Delsarte–Yudin and Cohn–Woo three-point bounds for 18 axes on ℝP⁶ with the frame potential (1 − r²)³

N = 18 undirected axes in ℝ⁷ act as classical particles. Two at an angle θ have the distance r = sin θ. The energy E sums (1 − r²)³ over all 153 pairs, and E₀ is its minimum.

Bounds are rounded outwards (lower ones down, upper ones up). The percentages that pairs and triples leave or close come from the printed bounds.

With t = cos²θ, a pair has f(t) = t³. The zonal polynomials of ℝP⁶ are P₁ = (7t − 1)/6, P₂ = (33t² − 18t + 1)/16, P₃ = (143t³ − 143t² + 33t − 1)/32, P₄ = (4199t⁴ − 6188t³ + 2730t² − 364t + 7)/384, … By the addition theorem, each structure factor S_k = 1 + (1/9) Σ_pairs P_k(t) is a sum of squares. For h = Σ c_k P_k,
E = 162 c₀ − 9 h(1) + Σ_pairs (f − h) + 9 Σ_(k≥1) c_k S_k,
so E₀ ≥ 162 c₀ − 9 h(1) if h ≤ f and c₁, c₂, … ≥ 0.

Where should h touch f? The uniform moments are ⟨t^j⟩ = 1/7, 1/21, … If S₁ to S_m vanished, a particle's 17 partners would have Σ t^j = 18⟨t^j⟩ − 1 = 11/7, −1/7, … up to j = m. Rule m, the Gauss or Radau quadrature for these sums, puts w partners at each root t of a polynomial. As f's derivatives are nonnegative, its Hermite interpolant there is an h ≤ f. Each has c_k ≥ 0, and proves E₀ ≥ 9 Σ w f. The last column is the rule's own 1 + Σ w P_(m+1)(t), which no real configuration can make negative. All entries are calculated from the unrounded t and w.
m | polynomial | t (w) | f(t) | lower bound | S_(m+1)
1 | 119t − 11 | 0.092 (17) | 0.0007898 | 0.1208 | 0.59
At m = 2, the rule has a root outside (0, 1). Rule 1 has S₃ = 1.5, S₄ = 0.65, S₅ = 1.2, S₆ = 0.96, S₇ = 0.96, and nothing negative up to k = 12, so by duality those degrees add nothing.

The tangent at t = 0.1 is, to 6 decimals,
h = 0.001 + 0.03(t − 0.1)
= −0.002 + 0.03t
= 0.002286 + 0.025714 P₁.
Here f − h = (t − 0.1)² f⁽²⁾(ξ)/2 ≥ 0, h(1) = 0.028 and E₀ ≥ 0.118.

Rule 1 needs equiangular axes with Σ_z (x·z)(z·y) = (18/7) x·y. Among the 16 triangles on a pair, positive minus negative products of cosines would number (4/7)/√t = 1.8795, so 8.94 would be positive, which isn't an integer. About one particle, each of its partners would see others at azimuthal cosines 0.233 (×8.94), −0.437 (×7.06), so (from the unrounded values) their structure factors on S⁵ would start 0, 0, 0.84, 0.51, 1.57, 1.51.

For three distinct particles x, y, z let u = x·y, v = x·z, p = y·z − uv and q = (1 − u²)(1 − v²). The zonal polynomials of the azimuths about x become Q₀ = 1, Q₁ = p, Q₂ = (6p² − q)/5, Q₃ = (8p³ − 3pq)/5, Q₄ = (80p⁴ − 48p²q + 3q²)/35, Q₅ = (24p⁵ − 20p³q + 3pq²)/7, … Averaged over triples, for i, j of the parity of k, M_k[i, j] = 16⟨u^i v^j Q_k⟩ + ⟨u^(i+j) (1 − u²)^k⟩ is positive semidefinite, by the same addition theorem, and the Gram determinant requires q ≥ p². A semidefinite program adds this up to total degree D, and interval arithmetic verifies its bound.
D | moments | nearest shells t (w) with w > 0.06, uncertified | lower bound | seconds
8 | 14 | 0.09 (17) | no gain | 0.2
12 | 33 | 0.09 (17) | no gain | 0.4
16 | 63 | 0.09 (17) | no gain | 1.2
20 | 107 | 0.09 (17) | no gain | 5.7

The best of 1000 numerical descents has, numerically, 4 kinds of site (8 + 6 + 2 + 2). Its pairs lie at t = 0.063 (×12), 0.065 (×12), 0.070 (×16), 0.075 (×1), 0.082 (×12), 0.085 (×4), 0.096 (×16), 0.101 (×3), 0.108 (×48), 0.117 (×12), 0.119 (×12), 0.136 (×4), 0.156 (×1), where f = 0.0002514, 0.0002730, 0.0003434, 0.0004215, 0.0005551, 0.0006103, 0.0008728, 0.001015, 0.001255, 0.001586, 0.001682, 0.002503, 0.003781 (at the unrounded t). Its verified energy gives 0.1208 ≤ E₀ ≤ 0.1516. Pairs alone leave 20% of the upper bound. Triples close 0% of that at D = 8, 0% at D = 12, 0% at D = 16 and 0% at D = 20, leaving 20%.